The equation of state of the ionic Hubbard model on the frustrated diamond chain

Spin-½ electrons move on an infinite one-dimensional lattice with sites A, B and C in each cell. Each cell's bonds, with the far end's cell offset in brackets, are of two types:
  α (sides): A–B, A–C, B–A(1), C–A(1), with t = 1
  β (short diagonals): B–C, with t = 0.8
Coordination numbers are 4 for A, and 3 for B and C.

  H = −Σ_bonds t T_ij + Σ_sites [U d_i + ε n_i],

with T_ij = Σ_σ (c†_iσ c_jσ + h.c.), n_i = n_i↑ + n_i↓ and d_i = n_i↑ n_i↓. Here U = 8; ε = 2 on A; ε = −2 on B and C. Let e(n) be the ground-state energy per site at n electrons per site. What do bounds on it prove about the chemical potential, the charge gap at n = 5/3 and phase separation?

Bounds are rounded outwards (lower ones down, upper ones up), the lines' intercepts down, trial values Φ up and the exact e(2) in the safe direction. Percentages come from the printed numbers.

Lower bounds come from Anderson's argument. In a symmetry-averaged state equivalent terms have equal means, so one cell of H − μ Σ n_i has the same mean as any cluster operator h with the same total coefficient for each type of term. That mean is at least the lowest level of h over all particle numbers. The equivalent sites are B ~ C. The coefficients are optimized on the sites A0 B0 C0 A1, and then on A0 B0 C0 A1 B1 C1 A2 B2, there with T_ij and S_i·S_j allowed on further pairs (S_i the spin at i), in 25 s a point. Sites are named by position, so B1 is site B of cell 1. Upper bounds are from matrix-product states of bond dimension up to 56. The gap between the two is given relative to the energy that the upper bound gains over uncorrelated sites, filled at random so as to minimize just the on-site terms.

At n = 5/3, with sites numbered from 1 as listed, the coefficients on four sites, at μ = 10.38, round to
  h = −4(T_12 + T_13 + T_24 + T_34)/4 − 0.8 T_23 + 8(d_1 + d_4)/2 + 16(d_2 + d_3)/2 − 8.38(n_1 + n_4)/2 − 24.76(n_2 + n_3)/2.
With 0, 1, 2, … electrons the lowest levels are about 0.00, −13.60, −25.78, −32.26, −36.39, −40.18, −42.794, −42.793, −42.28. The proved minimum gives e ≥ [−42.7941 + 10.38 × 5]/3 = 3.0353.

The table's other lower bounds, including all those on 8 sites, come from separate certificates that are not shown. Unless stated otherwise, what follows uses the better lower bound in each row. Each certificate holds at every density, as a line of slope μ below e(n).
n | lower bound, 4 sites | lower bound, 8 sites | upper bound | uncorrelated sites | gap | the better bound's line
1/6 | −0.6850 | −0.6723 | −0.6593 | −0.3333 | 4.0% | −0.0475 − 3.749n
1/3 | −1.3117 | −1.2398 | −1.2160 | −0.6667 | 4.3% | −0.2925 − 2.842n
1/2 | −1.7819 | −1.6111 | −1.5897 | −1.0000 | 3.6% | −0.7141 − 1.794n
2/3 | −1.9210 | −1.8639 | −1.8600 | −1.3333 | 0.74% | −2.5759 + 1.068n
5/6 | −1.6590 | −1.5471 | −1.5215 | −1.0000 | 4.9% | −3.158 + 1.933n
1 | −1.2862 | −1.1659 | −1.1441 | −0.6667 | 4.6% | −4.4789 + 3.313n
4/3 | 0.6830 | 0.7570 | 0.8028 | 1.3333 | 8.6% | −7.883 + 6.48n
5/3 | 3.0353 | 3.0674 | 3.0755 | 3.3333 | 3.1% | −12.361 + 9.257n
11/6 | 4.7817 | 4.8020 | 4.8116 | 5.0000 | 5.1% | −15.1374 + 10.876n
Exactly, e(0) = 0 and e(2) = 20/3.

Since e is convex, its slopes on either side of n lie between those of any chords to a lower and a higher density. The best chords give:
  n = 1/6: μ ≥ (−0.6723 − 0)/(1/6) ≥ −4.04 and μ ≤ (−1.2160 + 0.6723)/(1/6) ≤ −3.26
  n = 1/3: μ ≥ (−1.2398 + 0.6593)/(1/6) ≥ −3.49 and μ ≤ (−1.5897 + 1.2398)/(1/6) ≤ −2.09
  n = 1/2: μ ≥ (−1.6111 + 1.2160)/(1/6) ≥ −2.38 and μ ≤ (−1.8600 + 1.6111)/(1/6) ≤ −1.49
  n = 2/3: μ ≥ (−1.8639 + 1.5897)/(1/6) ≥ −1.65 and μ ≤ (−1.5215 + 1.8639)/(1/6) ≤ 2.06
  n = 5/6: μ ≥ (−1.5471 + 1.8600)/(1/6) ≥ 1.87 and μ ≤ (−1.1441 + 1.5471)/(1/6) ≤ 2.42
  n = 1: μ ≥ (−1.1659 + 1.5215)/(1/6) ≥ 2.13 and μ ≤ (0.8028 + 1.1659)/(1/3) ≤ 5.91
  n = 4/3: μ ≥ (0.7570 + 1.1441)/(1/3) ≥ 5.70 and μ ≤ (3.0755 − 0.7570)/(1/3) ≤ 6.96
  n = 5/3: μ ≥ (3.0674 − 0.8028)/(1/3) ≥ 6.79 and μ ≤ (4.8116 − 3.0674)/(1/6) ≤ 10.47
  n = 11/6: μ ≥ (4.8020 − 3.0755)/(1/6) ≥ 10.35 and μ ≤ (6.6667 − 4.8020)/(1/6) ≤ 11.19
The charge gap at n = 5/3, the jump of the slope, is at most 10.47 − 6.79 = 3.68. Chords cannot show that it is positive.

If two densities coexist, e is linear between them. That rules out these pairs, and any that enclose them:
  0 and 1/3: mixed with weights 1/2 and 1/2, they have energy at least −0.6199, but e(1/6) ≤ −0.6593;
  1/6 and 1/2: mixed with weights 1/2 and 1/2, they have energy at least −1.1417, but e(1/3) ≤ −1.2160;
  1/3 and 2/3: mixed with weights 1/2 and 1/2, they have energy at least −1.5519, but e(1/2) ≤ −1.5897;
  1/2 and 5/6: mixed with weights 1/2 and 1/2, they have energy at least −1.5791, but e(2/3) ≤ −1.8600;
  2/3 and 1: mixed with weights 1/2 and 1/2, they have energy at least −1.5149, but e(5/6) ≤ −1.5215;
  5/6 and 4/3: mixed with weights 2/3 and 1/3, they have energy at least −0.7791, but e(1) ≤ −1.1441;
  1 and 5/3: mixed with weights 1/2 and 1/2, they have energy at least 0.9507, but e(4/3) ≤ 0.8028;
  4/3 and 11/6: mixed with weights 1/3 and 2/3, they have energy at least 3.4536, but e(5/3) ≤ 3.0755;
  5/3 and 2: mixed with weights 1/2 and 1/2, they have energy at least 4.8670, but e(11/6) ≤ 4.8116.

At a given μ the density minimizes e − μn. A line a + sn and a trial value Φ of e − μn then require a + (s − μ)n ≤ Φ.
  At μ = −1 the state with n = 2/3 reaches −1.1933, so n ≥ (−1.1933 + 0.7141)/(−1.794 + 1) ≥ 0.60 and n ≤ (−1.1933 + 2.5759)/(1.068 + 1) ≤ 0.67.
  At μ = 2 the state with n = 2/3 reaches −3.1933, so n ≥ (−3.1933 + 2.5759)/(1.068 − 2) ≥ 0.66 and n ≤ (−3.1933 + 4.4789)/(3.313 − 2) ≤ 0.98.
  At μ = 5 the state with n = 1 reaches −6.1441, so n ≥ (−6.1441 + 4.4789)/(3.313 − 5) ≥ 0.98 and n ≤ (−6.1441 + 7.8830)/(6.48 − 5) ≤ 1.18.
  At μ = 8 the state with n = 5/3 reaches −10.2578, so n ≥ (−10.2578 + 7.8830)/(6.48 − 8) ≥ 1.56 and n ≤ (−10.2578 + 12.3610)/(9.257 − 8) ≤ 1.68.